H₄³⁺ as an even chain: a lower bound from the local energy, built term by term

An electron moves around these fixed nuclei, with positions (x, y, z) in bohr:
  1: charge 1 at (0, 0, −4.2)
  2: charge 1 at (0, 0, −1.4)
  3: charge 1 at (0, 0, 1.4)
  4: charge 1 at (0, 0, 4.2)
E is the ground-state energy. In atomic units, without the constant repulsion between the nuclei, H = −∇²/2 + V, where V is the sum over the nuclei of −(charge)/(distance from the nucleus). Write Δ for ∇².
A variational calculation with many Gaussians gives E ≈ −1.4641 (computed). The task is to prove a lower bound without a basis set.

Terms that are alike share a coefficient, and are written as sums:
  Σ is over all the nuclei
  Σ_A is over nuclei 1 and 4
  Σ_B is over nuclei 2 and 3
  Σ_K is over the pairs (1, 2) and (4, 3), 2.8 apart
  Σ_L is over the pair (2, 3), 2.8 apart
Inside a sum, a is the electron's distance from the first nucleus and b from the second. So |∇a| = 1 and Δa = 2/a, and c = ∇a·∇b is the cosine of the angle between the directions to the two nuclei. Also r² = x² + y² + z².

The local energy of φ = exp(−S) is
  W = Hφ/φ = V + ΔS/2 − |∇S|²/2.
For any state ψ, integration by parts gives ⟨ψ|H − W|ψ⟩ = ∫|∇ψ − ψ∇φ/φ|²/2 ≥ 0, so E ≥ inf W (Barta's inequality). Here S must be finite inside the region. It may have cusps, but no kink across a surface, which would add a delta function to W. W is concave in the coefficients of S, so optimizing them is a convex problem with one constraint for each configuration, and only a few constraints are active. Adding a multiple of f to S changes W at the rate Δf/2 − ∇S·∇f. It can raise the best bound by at most its coefficient times the sum of these rates, weighted by the active constraints' Lagrange multipliers. Limits are for ε → 0⁺. Where W diverges, the constraint is that its leading coefficient is not negative, and the rates are those of that coefficient. The rates use the printed coefficients. Multipliers and optimized values are only computed. The multipliers add up to 1, apart from those where W diverges, and negligible ones are left out. “Proved” means that W ≥ the bound was verified for all configurations by interval arithmetic on boxes, with 1/r as a coordinate far away, and with each pole bounded through its coefficient. Proved bounds are rounded down, and the gaps and their percentages come from the bounds and E as printed.

Start with S = α Σ_A(a) + β Σ_B(a), a product of orbitals on all the nuclei. W's poles at the nuclei must not be negative, so α ≥ 1 and β ≥ 1. But far away all the ∇a are parallel, so |∇S|² tends to at least 16, and the best bound is only −8. S needs each cusp only near its own nucleus.

Each new term comes from a scan of simple ones, with additive constants sized from the variational calculation. Every candidate in turn is added, with all the coefficients roughly optimized, and one is picked by how close its bound comes to the computed E, with a penalty for a long formula. The other candidates shown are sampled afterwards, favouring those that gain, but leaving out any that beat it or nearly tie. Pairs of the candidates shown are tried too, though some may be skipped. A pair is kept only if it looks clearly better than those tried that include the term picked and have no tiny coefficient. The search also tries dropping a term that it added earlier, or changing any additive constant in it. These tries are reported only when they are adopted.

Round 1. About 130 candidates are tried for a term γf, including these:
  f = ln(0.5 Σ_A(exp(−0.8a)) + Σ_B(exp(−0.8a))).
  f = Σ_K(ln(2 + (a − b)²)), Δf = Σ_K(4(a − b)/(a(2 + (a − b)²)) − 4(a − b)/(b(2 + (a − b)²)) + 4(1 − c)/(2 + (a − b)²) + 8(a − b)²(c − 1)/(2 + (a − b)²)²).
  f = Σ_K(ln(5 + (a − b)²)), Δf = Σ_K(4(a − b)/(a(5 + (a − b)²)) − 4(a − b)/(b(5 + (a − b)²)) + 4(1 − c)/(5 + (a − b)²) + 8(a − b)²(c − 1)/(5 + (a − b)²)²).
  f = Σ_B(ln(5 + a)), Δf = Σ_B(2/(a(5 + a)) − 1/(5 + a)²).
  f = Σ_L(1/(a + b)), Δf = Σ_L(−2/(a(a + b)²) − 2/(b(a + b)²) + 4(1 + c)/(a + b)³).
  f = Σ_L(ln(a² + b²)), Δf = Σ_L(12/(a² + b²) − 4a²/(a² + b²)² − 4b²/(a² + b²)² − 8abc/(a² + b²)²).
With all the coefficients optimized again:
  f | best γ | bound
  ln(0.5 Σ_A(exp(−0.8a)) + Σ_B(exp(−0.8a))) | −1.4 | −1.492
  Σ_K(ln(2 + (a − b)²)) | −0.70 | −3.253
  Σ_K(ln(5 + (a − b)²)) | −1.1 | −2.745
  Σ_B(ln(5 + a)) | 15 | −1.686
  Σ_L(1/(a + b)) | −10 | −3.189
  Σ_L(ln(a² + b²)) | no gain (meaning under about 1% of what is left to gain)
Keep ln(0.5 Σ_A(exp(−0.8a)) + Σ_B(exp(−0.8a))), so that S = α Σ_A(a) + β Σ_B(a) + γ ln(0.5 Σ_A(exp(−0.8a)) + Σ_B(exp(−0.8a))).
With γ = −1.42, β = 0.03 and α = 0.15, E ≥ −1.493 is proved, which leaves a gap of 0.029 to the computed E.
At the optimum, the active constraints are:
  (1) (0.83, 0, 1.42), 0.83 from nucleus 3: multiplier 0.96
  (2) (0, 0, 5.1), 0.90 from nucleus 4: multiplier 0.04

Round 2. About 120 candidates are tried for a term δf, including these:
  f = Σ_L(1/(a² + b²)), Δf = Σ_L(−12/(a² + b²)² + 8a²/(a² + b²)³ + 8b²/(a² + b²)³ + 16abc/(a² + b²)³).
  f = Σ_K((a − b)³), Δf = Σ_K(−6a²/b + 30a + 6b²/a − 30b − 12ac + 12bc).
  f = ln(Σ(1/(5 + a))), for which, with m for the sum, ∇m = Σ((−1/(5 + a)²)∇a), Δm = Σ(2/(5 + a)³ − 2/(a(5 + a)²)) and Δf = Δm/m − |∇m|²/m².
  f = Σ_L(1/(5 + ab)), Δf = Σ_L(−2a/(b(5 + ab)²) − 2b/(a(5 + ab)²) − 2c/(5 + ab)² + 2a²/(5 + ab)³ + 2b²/(5 + ab)³ + 4abc/(5 + ab)³).
  f = ln(Σ(1/(5 + a)²)), for which, with m for the sum, ∇m = Σ((−2/(5 + a)³)∇a), Δm = Σ(6/(5 + a)⁴ − 4/(a(5 + a)³)) and Δf = Δm/m − |∇m|²/m².
  f = Σ_K(ln(2 + (a − b)²)).
With all the coefficients optimized again:
  f | rates at (1), (2) | weighted sum | best δ | bound
  Σ_L(1/(a² + b²)) | 0.034, 0.010 | 0.033 | 0.086 | −1.4897
  Σ_K((a − b)³) | 9.2, 19 | 9.6 | 0.0014 | −1.4823
  ln(Σ(1/(5 + a))) | 0.0070, 0.11 | 0.011 | 1.9 | −1.4796
  Σ_L(1/(5 + ab)) | 0.014, 0.018 | 0.014 | 0.86 | −1.4874
  ln(Σ(1/(5 + a)²)) | 0.022, 0.21 | 0.030 | 0.75 | −1.4801
  Σ_K(ln(2 + (a − b)²)) | −0.081, −0.50 | −0.098 | −0.045 | −1.4886
Keep ln(Σ(1/(5 + a))), so that S = α Σ_A(a) + β Σ_B(a) + γ ln(0.5 Σ_A(exp(−0.8a)) + Σ_B(exp(−0.8a))) + δ ln(Σ(1/(5 + a))).
With δ = 1.9, γ = −1.57, β = 0.062 and α = 0.17, E ≥ −1.4801 is proved, which leaves a gap of 0.016.
At the optimum, the active constraints are:
  (1) (1.1, 0, 1.8), 1.2 from nucleus 3: multiplier 0.808
  (2) (0, 0, 0), 1.4 from nuclei 2 and 3: multiplier 0.19
  (3) (0.1/ε, 0, 1/ε), far away: multiplier 0.002
  (4) (ε, 0, 1.4), on nucleus 3: εW → β − 0.686γ − 0.0726δ − 1 (to three digits), multiplier 0.23

Round 3. About 110 candidates are tried for a term ηf, including these:
  f = Σ_L(ln(a² + b²)).
  f = ln(Σ(exp(−a))), for which, with m for the sum, ∇m = Σ((−exp(−a))∇a), Δm = Σ((1 − 2/a) exp(−a)) and Δf = Δm/m − |∇m|²/m².
  f = Σ_K((a − b)²/(a + b)²), Δf = Σ_K(4(a − b)/(a(a + b)²) − 4(a − b)/(b(a + b)²) + 4(1 − c)/(a + b)² − 4(a − b)²/(a(a + b)³) − 4(a − b)²/(b(a + b)³) + 12(1 + c)(a − b)²/(a + b)⁴).
  f = ln(2 Σ_A(exp(−1.2a)) + Σ_B(exp(−1.2a))).
  f = Σ_L((a − b)²), Δf = Σ_L(12 − 4a/b − 4b/a − 4c).
One more from the sample is left out, because its weighted sum of rates is unreliable.
With all the coefficients optimized again:
  f | rates at (1), (2), (3), (4) | weighted sum | best η | bound
  Σ_L(ln(a² + b²)) | −0.321, 1.53, 0, 0 | 0.031 | 0.010 | −1.4793
  ln(Σ(exp(−a))) | 0.34, −0.19, 1.7, −0.89 | 0.037 | 0.25 | −1.4753
  Σ_K((a − b)²/(a + b)²) | 0.326, −0.149, 0, −1.43 | −0.094 | −0.0072 | −1.4792
  ln(2 Σ_A(exp(−1.2a)) + Σ_B(exp(−1.2a))) | 0.43, −0.10, 2.1, −1.1 | 0.080 | 0.098 | −1.4749
  Σ_L((a − b)²) | 0.053, 4, 0, −5.6 | −0.49 | −0.0017 | −1.4789
Keep ln(2 Σ_A(exp(−1.2a)) + Σ_B(exp(−1.2a))), so that S = α Σ_A(a) + β Σ_B(a) + γ ln(0.5 Σ_A(exp(−0.8a)) + Σ_B(exp(−0.8a))) + δ ln(Σ(1/(5 + a))) + η ln(2 Σ_A(exp(−1.2a)) + Σ_B(exp(−1.2a))).
With η = 0.1, δ = 2, γ = −1.742, β = 0.0582 and α = 0.16, E ≥ −1.4751 is proved, which leaves a gap of 0.011.

Round 4. About 100 candidates are tried for a term ζf, including these:
  f = Σ_L((a − b)²/(a + b)²), Δf = Σ_L(4(a − b)/(a(a + b)²) − 4(a − b)/(b(a + b)²) + 4(1 − c)/(a + b)² − 4(a − b)²/(a(a + b)³) − 4(a − b)²/(b(a + b)³) + 12(1 + c)(a − b)²/(a + b)⁴).
  f = Σ_K(ln(a + b)), Δf = Σ_K(2/(a(a + b)) + 2/(b(a + b)) − 2(1 + c)/(a + b)²).
  f = Σ_K(ln(0.5 + ab)), Δf = Σ_K(2a/(b(0.5 + ab)) + 2b/(a(0.5 + ab)) + 2c/(0.5 + ab) − a²/(0.5 + ab)² − b²/(0.5 + ab)² − 2abc/(0.5 + ab)²).
  f = Σ_K(ln(5 + ab)), Δf = Σ_K(2a/(b(5 + ab)) + 2b/(a(5 + ab)) + 2c/(5 + ab) − a²/(5 + ab)² − b²/(5 + ab)² − 2abc/(5 + ab)²).
  f = Σ_L(ln(2 + (a − b)²)), Δf = Σ_L(4(a − b)/(a(2 + (a − b)²)) − 4(a − b)/(b(2 + (a − b)²)) + 4(1 − c)/(2 + (a − b)²) + 8(a − b)²(c − 1)/(2 + (a − b)²)²).
With all the coefficients optimized again:
  f | best ζ | bound
  Σ_L((a − b)²/(a + b)²) | −0.0038 | −1.4747
  Σ_K(ln(a + b)) | −0.10 | −1.4739
  Σ_K(ln(0.5 + ab)) | 0.0013 | −1.4743
  Σ_K(ln(5 + ab)) | 0.034 | −1.4745
  Σ_L(ln(2 + (a − b)²)) | −0.0067 | −1.4737
Keep Σ_L(ln(2 + (a − b)²)), so that S = α Σ_A(a) + β Σ_B(a) + γ ln(0.5 Σ_A(exp(−0.8a)) + Σ_B(exp(−0.8a))) + δ ln(Σ(1/(5 + a))) + η ln(2 Σ_A(exp(−1.2a)) + Σ_B(exp(−1.2a))) + ζ Σ_L(ln(2 + (a − b)²)).
With ζ = −0.007, η = 0.11, δ = 1.9, γ = −1.741, β = 0.0585 and α = 0.164, E ≥ −1.474 is proved, which leaves a gap of 0.0099.
At the optimum, the active constraints are:
  (1) (0.95, 0, 1.2), 0.97 from nucleus 3: multiplier 0.49
  (2) (1.2, 0, 2.4), 1.6 from nucleus 3: multiplier 0.4
  (3) (0, 0, 0), 1.4 from nuclei 2 and 3: multiplier 0.11
  (4) (ε, 0, 1.4), on nucleus 3: εW → β − 0.686γ − 0.0726δ − 1.08η − 0.569ζ − 1 (to three digits), multiplier 0.23

Round 5. About 100 candidates are tried for a term κf, including these:
  f = Σ_K(ln(a² + b²)), Δf = Σ_K(12/(a² + b²) − 4a²/(a² + b²)² − 4b²/(a² + b²)² − 8abc/(a² + b²)²).
  f = ln(Σ(exp(−2a))), for which, with m for the sum, ∇m = Σ((−2 exp(−2a))∇a), Δm = Σ((4 − 4/a) exp(−2a)) and Δf = Δm/m − |∇m|²/m².
  f = Σ_K(ln(a + b)).
  f = ln(Σ(1/(0.5 + a)²)), for which, with m for the sum, ∇m = Σ((−2/(0.5 + a)³)∇a), Δm = Σ(6/(0.5 + a)⁴ − 4/(a(0.5 + a)³)) and Δf = Δm/m − |∇m|²/m².
  f = Σ_K(a/(0.5 + b)), Δf = Σ_K(2/(a(0.5 + b)) − 2a/(b(0.5 + b)²) − 2c/(0.5 + b)² + 2a/(0.5 + b)³).
  f = Σ_L((a − b)²).
One more from the sample is left out, because its weighted sum of rates is unreliable.
With all the coefficients optimized again:
  f | rates at (1), (2), (3), (4) | weighted sum | best κ | bound
  Σ_K(ln(a² + b²)) | −0.086, −0.12, 0.29, 0 | −0.058 | −0.012 | −1.4732
  ln(Σ(exp(−2a))) | 0.0837, 1.23, 0.575, −1.99 | 0.14 | 0.0017 | −1.4734
  Σ_K(ln(a + b)) | −0.111, −0.183, 0.213, 0.357 | −0.022 | −0.072 | −1.4722
  ln(Σ(1/(0.5 + a)²)) | 0.53, 0.51, 0.073, −3.8 | −0.40 | −0.00089 | −1.4734
  Σ_K(a/(0.5 + b)) | 0.80, 0.77, −0.74, −11 | −1.9 | −0.00026 | −1.4733
  Σ_L((a − b)²) | 1.7, −0.37, 4, −5.6 | −0.16 | no gain
Keep Σ_K(ln(a + b)), so that S = α Σ_A(a) + β Σ_B(a) + γ ln(0.5 Σ_A(exp(−0.8a)) + Σ_B(exp(−0.8a))) + δ ln(Σ(1/(5 + a))) + η ln(2 Σ_A(exp(−1.2a)) + Σ_B(exp(−1.2a))) + ζ Σ_L(ln(2 + (a − b)²)) + κ Σ_K(ln(a + b)).
With κ = −0.07, ζ = −0.008, η = 0.12, δ = 1.54, γ = −1.767, β = 0.05 and α = 0.173, E ≥ −1.4725 is proved, which leaves a gap of 0.0084.
At the optimum, the active constraints with the largest multipliers, apart from those where W diverges, are:
  (1) (1.08, 0, 1.34), 1.1 from nucleus 3: multiplier 0.6892
  (2) (0, 0, 0), 1.4 from nuclei 2 and 3: multiplier 0.11
  (3) (0, 0, 2.8), 1.4 from nuclei 3 and 4: multiplier 0.09
  (4) (1.1, 0, 2.6), 1.6 from nucleus 3: multiplier 0.08

Round 6. About 90 candidates are tried for a term νf, including these:
  f = ln(Σ(1/(0.5 + a))), for which, with m for the sum, ∇m = Σ((−1/(0.5 + a)²)∇a), Δm = Σ(2/(0.5 + a)³ − 2/(a(0.5 + a)²)) and Δf = Δm/m − |∇m|²/m².
  f = ln(Σ(exp(−2a))).
  f = ln(0.5 Σ_A(exp(−2a)) + Σ_B(exp(−2a))).
  f = Σ_B(ln(0.5 + a²)), Δf = Σ_B(6/(0.5 + a²) − 4a²/(0.5 + a²)²).
With all the coefficients optimized again:
  f | best ν | bound
  ln(Σ(1/(0.5 + a))) | −0.0048 | −1.4717
  ln(Σ(exp(−2a))) | 0.015 | −1.4715
  ln(0.5 Σ_A(exp(−2a)) + Σ_B(exp(−2a))) | 0.022 | −1.4708
  Σ_B(ln(0.5 + a²)) | −0.0040 | −1.4711
Keep ln(0.5 Σ_A(exp(−2a)) + Σ_B(exp(−2a))), so that S = α Σ_A(a) + β Σ_B(a) + γ ln(0.5 Σ_A(exp(−0.8a)) + Σ_B(exp(−0.8a))) + δ ln(Σ(1/(5 + a))) + η ln(2 Σ_A(exp(−1.2a)) + Σ_B(exp(−1.2a))) + ζ Σ_L(ln(2 + (a − b)²)) + κ Σ_K(ln(a + b)) + ν ln(0.5 Σ_A(exp(−2a)) + Σ_B(exp(−2a))).
With ν = 0.022, κ = −0.1, ζ = −0.025, η = 0.147, δ = 1.46, γ = −1.858, β = 0.056 and α = 0.1686, E ≥ −1.471 is proved, which leaves a gap of 0.0069.
The search went further, but those steps are left out, as each gained little or was not proved.

In all, S = 0.1686 Σ_A(a) + 0.056 Σ_B(a) − 1.858 ln(0.5 Σ_A(exp(−0.8a)) + Σ_B(exp(−0.8a))) + 1.46 ln(Σ(1/(5 + a))) + 0.147 ln(2 Σ_A(exp(−1.2a)) + Σ_B(exp(−1.2a))) − 0.025 Σ_L(ln(2 + (a − b)²)) − 0.1 Σ_K(ln(a + b)) + 0.022 ln(0.5 Σ_A(exp(−2a)) + Σ_B(exp(−2a)))
gives E ≥ −1.471. The gap is 0.47% of the binding energy, −E.